Bounds on the magnetization curve of the spin-1/2 Heisenberg antiferromagnet on a partly bond-decorated prismatic pentagonal lattice, J = (3/4, 3/4, 1)

Spins 1/2 sit on the infinite prismatic pentagonal lattice with an extra site on each bond of one kind. Its 2D cell has five sites (A, B1, B2, C1, C2), and C2(1,0) is C2 shifted by (1,0) cells. Each cell's seven bonds form three symmetry classes:
class 1, J₁ = 3/4: B1–C1, B1–C2, B2–C1, B2–C2(1,0) (making chains)
class 2, J₂ = 3/4: A–B1, A–B2(0,−1) (original bonds, making three-site paths)
class 3, J₃ = 1: A–A(1,0) (original bonds, making chains)
H = Σ J Sᵢ·Sⱼ − h Σ Sᶻᵢ counts each bond once, with ħ = 1. Bound the ground-state energy per site e at every h ≥ 0, and the field h* at which all spins become polarized.

Decimal bounds and ranges are rounded outwards (lower ends down, upper ends up), the cone's coefficient of sin²θ up and its highest h down. Gaps and the trial energy's size come from the rounded bounds.

Let c₁, c₂, c₃ be the mean of ⟨S·S⟩ over each class, and m that of ⟨Sᶻ⟩, which by site letter is m = (1/5)m(A) + (2/5)m(B) + (2/5)m(C). Then e = (3/5)c₁ + (3/10)c₂ + (1/5)c₃ − hm. A piece with total spin T has Tᶻ ≤ T, so any rising line under its levels, plotted against T, is an operator inequality in Tᶻ. Averaged over the piece's symmetry copies, it holds for these means in any state. S₁, S₂, … are a piece's spins as listed, and a sum of spins shares its letter with its quantum number.

The bond B1–C1 has levels −3/4, 1/4 at T = 0, 1, so c₁ ≥ max[−3/4, m(B) + m(C) − 3/4].
The bond A–B1 likewise gives c₂ ≥ max[−3/4, m(A) + m(B) − 3/4].
The bond A–A(1,0) likewise gives c₃ ≥ max[−3/4, 2m(A) − 3/4].
(a) On the three-arm star {B1, A, C1, C2}, K = S₂+S₃+S₄ and T = S₁+K give S₁·K = (1/2)T(T+1) − (1/2)K(K+1) − 3/8. Its lowest level for each T is −3/4, −5/4, 3/4 at T = 0, 1, 2, and Tᶻ averages to m(A) + m(B) + 2m(C). So
  2c₁ + c₂ ≥ max[−5/4, 2m(A) + 2m(B) + 4m(C) − 13/4].
(b) On the four-arm star {A, B1, A(1,0), A(−1,0), B2(0,−1)}, K = S₂+S₃+S₄+S₅ and T = S₁+K give S₁·K = (1/2)T(T+1) − (1/2)K(K+1) − 3/8. Its lowest level for each T is −1, −3/2, 1 at T = 1/2, 3/2, 5/2, and Tᶻ averages to 3m(A) + 2m(B). So
  2c₂ + 2c₃ ≥ max[−3/2, (15/2)m(A) + 5m(B) − 21/4].
(c) On the two-arm star {A, B1, B2(0,−1)}, K = S₂+S₃ and T = S₁+K give S₁·K = (1/2)T(T+1) − (1/2)K(K+1) − 3/8. Its lowest level for each T is −1, 1/2 at T = 1/2, 3/2, and Tᶻ averages to m(A) + 2m(B). So
  2c₂ ≥ max[−1, (3/2)m(A) + 3m(B) − 7/4].
(d) The two-arm star {B1, C1, C2} has the levels of (c), and Tᶻ averages to m(B) + 2m(C). So
  2c₁ ≥ max[−1, (3/2)m(B) + 3m(C) − 7/4].

Minimizing e under these, with c₁ ≤ 1/4, c₂ ≤ 1/4, c₃ ≤ 1/4, |m(A)| ≤ 1/2, |m(B)| ≤ 1/2 and |m(C)| ≤ 1/2, gives a broken line:
h | optimal c₁, c₂, c₃ | optimal m(A), m(B), m(C) | e ≥
0 to 2/3 | −1/2, −1/4, −1/2 | 1/8, 0, 1/4 | −19/40 − (1/8)h
2/3 to 29/16 | −35/88, −5/11, −13/44 | 5/22, 3/44, 25/88 | −191/440 − (41/220)h
29/16 to 37/18 | −1/56, −2/7, −13/28 | 1/7, 9/28, 23/56 | −53/280 − (9/28)h
37/18 to 25/8 | 1/4, −1/11, −29/44 | 1/22, 1/2, 1/2 | −1/110 − (9/22)h
above 25/8 | 1/4, 1/4, 1/4 | 1/2, 1/2, 1/2 | 11/40 − (1/2)h
As e is concave in h, and its slope is at least −1/2, only the corners need proof, each by a positive combination of the inequalities:
  h = 0: e = (1/10)(2c₁ + c₂) + (1/5)(c₂ + c₃) + (2/5)c₁ ≥ −1/8 − 3/20 − 1/5 = −19/40
  h = 2/3: e = (4/15)(c₁ − m(B) − m(C)) + (1/15)(c₃ − 2m(A)) + (1/6)(2c₁ + c₂) + (2/15)(c₂ + c₃) ≥ −1/5 − 1/20 − 5/24 − 1/10 = −67/120
  h = 29/16: e = (7/20)(c₁ − m(B) − m(C)) + (3/16)(c₂ − m(A) − m(B)) + (7/80)(c₃ − 2m(A)) + (9/80)(c₂ + c₃) + (1/16)(4c₁ − 3m(B) − 6m(C)) ≥ −21/80 − 9/64 − 21/320 − 27/320 − 7/32 = −247/320
  h = 37/18: e = (7/45)(c₁ − m(B) − m(C)) + (11/90)(c₃ − 2m(A)) + (7/90)(c₂ + c₃) + (1/18)(4c₂ − 3m(A) − 6m(B)) + (1/9)(4c₁ − 3m(B) − 6m(C)) ≥ −7/60 − 11/120 − 7/120 − 7/36 − 7/18 = −17/20
  h = 25/8: e = (1/5)(−m(B)) + (13/20)(−m(C)) + (3/5)(c₁ − m(B) − m(C)) + (1/5)(c₃ − 2m(A)) + (3/40)(4c₂ − 3m(A) − 6m(B)) ≥ −1/10 − 13/40 − 9/20 − 3/20 − 21/80 = −103/80

Trial states give upper bounds. In the cone state the spins have azimuth 0° at A, 180° at B1, 100° at B2, 320° at C1, 35° at C2, advancing by 205° and 280° per cell along the axes, and one polar angle θ. So e ≤ −0.2372 sin²θ + (11/40) cos²θ − (1/2)h cos θ, which is least at cos θ ≈ 0.4881 h, up to 1.
State 1 has all spins up: c₁ = 1/4, c₂ = 1/4, c₃ = 1/4 and m = 1/2, so e ≤ 11/40 − (1/2)h.

The pieces are added one at a time below. Gaps are relative to 0.237, the size of the trial energy at h = 0. The last column is what the inequalities allow once e is at most the trial energy, before that is rounded.
h | e ≥ from bonds | with (a) | with (b) | with (c) | with (d) | e ≤ | gap | m over its saturated value
0 | −0.825 | −0.525 | −0.525 | −0.525 | −0.475 | −0.237 (cone) | 100% | ≤ 0.59
0.5 | −0.825 | −0.625 | −0.550 | −0.550 | −0.538 | −0.267 (cone) | 114% | ≤ 0.75
1 | −0.825 | −0.725 | −0.625 | −0.625 | −0.621 | −0.359 (cone) | 111% | ≤ 0.88
1.5 | −0.825 | −0.825 | −0.725 | −0.725 | −0.714 | −0.511 (cone) | 86% | 0.04 to 0.96
2 | −0.925 | −0.925 | −0.850 | −0.850 | −0.833 | −0.725 (cone) | 46% | 0.25 to 1.00
2.5 | −1.075 | −1.075 | −1.059 | −1.032 | −1.032 | −0.975 (state 1) | 24% | 0.59 to 1.00
3 | −1.275 | −1.275 | −1.267 | −1.237 | −1.237 | −1.225 (state 1) | 5.1% | 0.79 to 1.00

Above h = 25/8 the lower bound equals the polarized state's energy, so h* ≤ 25/8. The cone is lower than that state up to h = 2.048. Small tilts εu, with u = 9, −2, −2, 1, 0 on A, B1, B2, C1, C2 and reversed with each step along the first axis, do better. As Σ(uᵢ − uⱼ)² is 26, 242 and 324 by class, they change a cell's energy by ε²/2 times hΣSᵢuᵢ² − ΣJSᵢSⱼ(uᵢ − uⱼ)² = 45h − 525/4, which is negative for h < 35/12. So 2.916 ≤ h* ≤ 3.125.